Li₃He¹⁰⁺ as an irregular planar cluster: a lower bound from the local energy of a combination of Slater functions

An electron moves around these fixed nuclei, with positions (x, y, z) in bohr:
  1: charge 2 at (−0.7, −0.23, 0)
  2: charge 3 at (0.16, −0.46, 0)
  3: charge 3 at (−0.42, 0.35, 0)
  4: charge 3 at (0.47, 0.17, 0)
E is the ground-state energy. In atomic units, without the constant repulsion between the nuclei, H = −∇²/2 + V, where V is the sum over the nuclei of −(charge)/(distance from the nucleus). Write Δ for ∇².
A variational calculation with many Gaussians gives E ≈ −15.69 (computed). The task is to prove a lower bound without a basis set.

Terms that are alike share a coefficient, and are written as sums:
  Σ is over all the nuclei
  Σ_C is over nucleus 3
  Σ_D is over nucleus 4
  Σ_K is over the pair (1, 3), 0.64 apart
  Σ_M is over the pair (1, 2), 0.89 apart
  Σ_N is over the pair (3, 4), 0.91 apart
  Σ_O is over the pair (2, 3), 1.0 apart
  Σ_T is over the triple (1, 2, 3)
  Σ_U is over the triple (2, 3, 4)
Inside a sum, a, b and d are the electron's distances from the first, second and third nucleus. So |∇a| = 1 and Δa = 2/a, and c = ∇a·∇b is the cosine of the angle between the directions to the two nuclei. Also r² = x² + y² + z².

For a positive function P, which may have cusps but no kink across a surface, the local energy of φ = P is
  W = Hφ/φ = V − ΔP/(2P).
For any state ψ, integration by parts gives ⟨ψ|H − W|ψ⟩ = ∫|∇ψ − ψ∇φ/φ|²/2 ≥ 0, so E ≥ inf W (Barta's inequality). If P is a linear combination of fixed functions, W ≥ a given bound is one linear constraint on the coefficients for each point, so the best bound comes from linear programs, and needs no integrals. Only a few constraints are active. Adding a multiple of f to P changes W at the rate ((V − W)f − Δf/2)/P. The sum of these rates, weighted by the active constraints' Lagrange multipliers, is the rate at which the best bound starts to change, so it gives the coefficient's sign. The exception is an f that outgrows P far away, as a negative coefficient would then make P negative. Limits are for ε → 0⁺. Where W diverges, the constraint is that its leading coefficient is not negative, and the rates are those of that coefficient. The rates use the printed coefficients. Multipliers and optimized values are only computed. The multipliers add up to 1, apart from those where W diverges, and negligible ones are left out. “Proved” means that P > 0 and W ≥ the bound were verified for all configurations by interval arithmetic on boxes, with 1/r as a coordinate far away, and with each pole bounded through its coefficient. Proved bounds are rounded down, and the gaps and their percentages come from the bounds and E as printed.

Far away, W tends to −k²/2 if P falls off as exp(−kr), so the bound can only approach E if k ≤ √(−2E) ≈ 5.60. Start with equal orbitals on all the nuclei, P = Σ(exp(−5.2a)). At a nucleus, W has a pole with coefficient 5.2/P minus the charge. For one nucleus of each kind:
  nucleus 1: P ≈ 1.046, coefficient 2.971
  nucleus 2: P ≈ 1.041, coefficient 1.995
  nucleus 3: P ≈ 1.050, coefficient 1.952
  nucleus 4: P ≈ 1.036, coefficient 2.019
No pole is negative, and E ≥ −24 is proved, which leaves a gap of 8.3 to the computed E. W is lowest at (−0.05, −0.01, 0), 0.50 from nucleus 2, which is constraint (1).

Each new term comes from a scan of simple ones, with exponents and constants sized from the variational calculation. Every candidate in turn is added, with all the coefficients roughly optimized, and is set aside if that fails or makes them very large. One of the rest is picked by how close its bound comes to the computed E, with a penalty for a long formula. The other candidates shown are sampled afterwards, favouring those that gain, but leaving out any that beat it or nearly tie. Pairs of the candidates shown are tried too, though some may be skipped. A pair is kept only if it looks clearly better than those tried that include the term picked and have no tiny coefficient. The search also tries dropping a term that it added earlier. These tries are reported only when they are adopted.

Round 1. About 170 candidates are tried for a term βf, including these:
  f = Σ_O((a + b) exp(−2.6a − 2.6b)), Δf = Σ_O((2/a − 5.2(a + b)/a + 2/b − 5.2(a + b)/b − 10.4(1 + c) + 13.52(1 + c)(a + b)) exp(−2.6a − 2.6b)). It outgrows P far away, so β ≥ 0.
  f = Σ_D(a exp(−5.2a)), Δf = Σ_D((2/a − 20.8 + 27.04a) exp(−5.2a)). It outgrows P far away, so β ≥ 0.
  f = Σ_M(exp(−2.6a − 2.6b)/(a + b)), Δf = Σ_M((−5.2/(a(a + b)) − 5.2/(b(a + b)) + 13.52(1 + c)/(a + b) − 2/(a(a + b)²) − 2/(b(a + b)²) + 10.4(1 + c)/(a + b)² + 4(1 + c)/(a + b)³) exp(−2.6a − 2.6b)).
  f = Σ_M((a + b) exp(−2.6a − 2.6b)), Δf = Σ_M((2/a − 5.2(a + b)/a + 2/b − 5.2(a + b)/b − 10.4(1 + c) + 13.52(1 + c)(a + b)) exp(−2.6a − 2.6b)). It outgrows P far away, so β ≥ 0.
  f = Σ_U((a + b + d) exp(−1.8a − 1.8b − 1.8d)).
  f = Σ_N(ab exp(−5a − 5b)), Δf = Σ_N((2a/b + 2b/a − 10a(2 + c) − 10b(2 + c) + 2c + 50ab(1 + c)) exp(−5a − 5b)).
  f = z² exp(−5.2√(0.5 + r²))/(0.5 + r²), Δf = (2/(0.5 + r²) − 36.4z²/((0.5 + r²)√(0.5 + r²)) − 14z²/(0.5 + r²)² + 27.04r²z²/(0.5 + r²)² + 26r²z²/((0.5 + r²)²√(0.5 + r²)) + 8r²z²/(0.5 + r²)³) exp(−5.2√(0.5 + r²)).
With all the coefficients optimized again:
  f | rate at (1) | best β | bound
  Σ_O((a + b) exp(−2.6a − 2.6b)) | 3.2 | 7.6 | −20.0
  Σ_D(a exp(−5.2a)) | 0.80 | 2.1 | −23.2
  Σ_M(exp(−2.6a − 2.6b)/(a + b)) | 0.77 | 2.3 | −23.6
  Σ_M((a + b) exp(−2.6a − 2.6b)) | 1.8 | 7.5 | −21.2
  Σ_U((a + b + d) exp(−1.8a − 1.8b − 1.8d)) | 4.2 | 13 | −19.3
  Σ_N(ab exp(−5a − 5b)) | 0.082 | 120 | −22.6
  z² exp(−5.2√(0.5 + r²))/(0.5 + r²) | −0.22 | −1.9 | −23.6
Keep Σ_U((a + b + d) exp(−1.8a − 1.8b − 1.8d)), so that P = Σ(exp(−5.2a)) + β Σ_U((a + b + d) exp(−1.8a − 1.8b − 1.8d)).
With β = 10, E ≥ −19.3 is proved, which leaves a gap of 3.6.

Round 2. About 170 candidates are tried for a term γf, including these:
  f = Σ_C(a exp(−15a)), Δf = Σ_C((2/a − 60 + 225a) exp(−15a)).
  f = Σ_K(exp(−5.2a − 2.6b)), Δf = Σ_K((−10.4/a − 5.2/b + 6.76(5 + 4c)) exp(−5.2a − 2.6b)).
  f = Σ_K((a − b) exp(−5.2a)), Δf = Σ_K((2/a − 10.4(a − b)/a − 2/b + 10.4(c − 1) + 27.04(a − b)) exp(−5.2a)).
  f = Σ_K(exp(−4.16a − 1.04b)), Δf = Σ_K((−8.32/a − 2.08/b + 1.0816(17 + 8c)) exp(−4.16a − 1.04b)).
With all the coefficients optimized again:
  f | best γ | bound
  Σ_C(a exp(−15a)) | −3.7 | −18.9
  Σ_K(exp(−5.2a − 2.6b)) | 1.3 | −17.9
  Σ_K((a − b) exp(−5.2a)) | 0.84 | −17.6
  Σ_K(exp(−4.16a − 1.04b)) | 1.8 | −18.1
Keep Σ_K((a − b) exp(−5.2a)), so that P = Σ(exp(−5.2a)) + β Σ_U((a + b + d) exp(−1.8a − 1.8b − 1.8d)) + γ Σ_K((a − b) exp(−5.2a)).
With γ = 0.84 and β = 8, E ≥ −17.63 is proved, which leaves a gap of 1.9.
At the optimum, the active constraints are:
  (1) (−0.454, −0.442, 0), 0.32 from nucleus 1: multiplier 0.73
  (2) (−0.45, 0.1, 0), 0.25 from nucleus 3: multiplier 0.27

Round 3. So far k = 5.2. Try other values in P = Σ(exp(−ka)) + β Σ_U((a + b + d) exp(−ka/3 − kb/3 − kd/3)) + γ Σ_K((a − b) exp(−ka)), with k/3 rounded up to two digits, optimizing the coefficients for each:
  k = 4: −19.15
  k = 4.4: −18.75
  k = 4.8: −18.31
  k = 5.2: −17.62
  k = 5.6: −18.18
So k stays at 5.2.

Round 4. About 170 candidates are tried for a term δf, including these:
  f = Σ_K(exp(−5.2b)/(0.5 + a)), Δf = Σ_K((−10.4/(b(0.5 + a)) + 27.04/(0.5 + a) − 2/(a(0.5 + a)²) + 10.4c/(0.5 + a)² + 2/(0.5 + a)³) exp(−5.2b)).
  f = Σ_T((a + b + d) exp(−1.8a − 1.8b − 1.8d)).
  f = Σ_M((a² − b²) exp(−10a)), Δf = Σ_M((−60a + 20b²/a + 100a² − 100b² + 40bc) exp(−10a)).
  f = Σ_C(a exp(−5.2a)), Δf = Σ_C((2/a − 20.8 + 27.04a) exp(−5.2a)). It outgrows P far away, so δ ≥ 0.
  f = z² exp(−5.2√(0.2 + r²))/(0.2 + r²), Δf = (2/(0.2 + r²) − 36.4z²/((0.2 + r²)√(0.2 + r²)) − 14z²/(0.2 + r²)² + 27.04r²z²/(0.2 + r²)² + 26r²z²/((0.2 + r²)²√(0.2 + r²)) + 8r²z²/(0.2 + r²)³) exp(−5.2√(0.2 + r²)).
With all the coefficients optimized again:
  f | rates at (1), (2) | weighted sum | best δ | bound
  Σ_K(exp(−5.2b)/(0.5 + a)) | −0.43, 2.6 | 0.39 | no gain (meaning under about 1% of what is left to gain)
  Σ_T((a + b + d) exp(−1.8a − 1.8b − 1.8d)) | 1.1, 0.29 | 0.88 | 0.62 | −17.42
  Σ_M((a² − b²) exp(−10a)) | 2.1, 0.43 | 1.6 | 0.027 | −17.58
  Σ_C(a exp(−5.2a)) | −0.063, 0.48 | 0.084 | no gain
  z² exp(−5.2√(0.2 + r²))/(0.2 + r²) | −0.076, −0.10 | −0.082 | −3.1 | −17.39
Keep z² exp(−5.2√(0.2 + r²))/(0.2 + r²), so that P = Σ(exp(−5.2a)) + β Σ_U((a + b + d) exp(−1.8a − 1.8b − 1.8d)) + γ Σ_K((a − b) exp(−5.2a)) + δz² exp(−5.2√(0.2 + r²))/(0.2 + r²).
With δ = −3, γ = 0.8 and β = 8, E ≥ −17.42 is proved, which leaves a gap of 1.7.
At the optimum, the active constraints are:
  (1) (−0.478, −0.471, 0), 0.33 from nucleus 1: multiplier 0.59
  (2) (−0.49, 0.12, 0), 0.24 from nucleus 3: multiplier 0.33
  (3) (−0.05, −0.03, 0.31), 0.57 from nucleus 2: multiplier 0.08

Round 5. About 170 candidates are tried for a term ηf, including these:
  f = Σ_O(a exp(−5.2b)), Δf = Σ_O((2/a − 10.4a/b + 27.04a − 10.4c) exp(−5.2b)). It outgrows P far away, so η ≥ 0.
  f = Σ_K(a exp(−5.2b)), Δf = Σ_K((2/a − 10.4a/b + 27.04a − 10.4c) exp(−5.2b)). It outgrows P far away, so η ≥ 0.
  f = Σ_K((a + b) exp(−2.6a − 2.6b)), Δf = Σ_K((2/a − 5.2(a + b)/a + 2/b − 5.2(a + b)/b − 10.4(1 + c) + 13.52(1 + c)(a + b)) exp(−2.6a − 2.6b)). It outgrows P far away, so η ≥ 0.
  f = Σ_N(exp(−1.04a − 4.16b)), Δf = Σ_N((−2.08/a − 8.32/b + 1.0816(17 + 8c)) exp(−1.04a − 4.16b)).
  f = Σ_T((a + b + d) exp(−1.8a − 1.8b − 1.8d)).
With all the coefficients optimized again:
  f | rates at (1), (2), (3) | weighted sum | best η | bound
  Σ_O(a exp(−5.2b)) | −0.22, −0.67, −0.44 | −0.39 | no gain
  Σ_K(a exp(−5.2b)) | −0.068, −2.3, −0.14 | −0.81 | no gain
  Σ_K((a + b) exp(−2.6a − 2.6b)) | 0.64, 0.071, 0.050 | 0.41 | 0.75 | −17.21
  Σ_N(exp(−1.04a − 4.16b)) | −0.068, −0.15, −0.050 | −0.094 | −0.42 | −17.36
  Σ_T((a + b + d) exp(−1.8a − 1.8b − 1.8d)) | 1.1, 0.24, 0.33 | 0.75 | 1.0 | −17.09
Keep Σ_T((a + b + d) exp(−1.8a − 1.8b − 1.8d)), so that P = Σ(exp(−5.2a)) + β Σ_U((a + b + d) exp(−1.8a − 1.8b − 1.8d)) + γ Σ_K((a − b) exp(−5.2a)) + δz² exp(−5.2√(0.2 + r²))/(0.2 + r²) + η Σ_T((a + b + d) exp(−1.8a − 1.8b − 1.8d)).
With η = 1, δ = −2.5, γ = 0.87 and β = 7.1, E ≥ −17.12 is proved, which leaves a gap of 1.4.

So far, P = Σ(exp(−5.2a)) + 7.1 Σ_U((a + b + d) exp(−1.8a − 1.8b − 1.8d)) + 0.87 Σ_K((a − b) exp(−5.2a)) − 2.5z² exp(−5.2√(0.2 + r²))/(0.2 + r²) + Σ_T((a + b + d) exp(−1.8a − 1.8b − 1.8d))
gives E ≥ −17.12. The gap is 9.1% of the binding energy, −E.

The search went further. Those steps are left out, as each gained little or was not proved, but they did lead to a better bound. The best one proved is E ≥ −16.92, which leaves a gap of 1.2, and comes from
  P = Σ(exp(−5.2a)) + 4 Σ_U((a + b + d) exp(−1.8a − 1.8b − 1.8d)) + 0.88 Σ_K((a − b) exp(−5.2a)) − 2z² exp(−5.2√(0.2 + r²))/(0.2 + r²) + 2 Σ_T((a + b + d) exp(−1.8a − 1.8b − 1.8d)) + 4 Σ_U(exp(−1.8a − 1.8b − 1.8d)).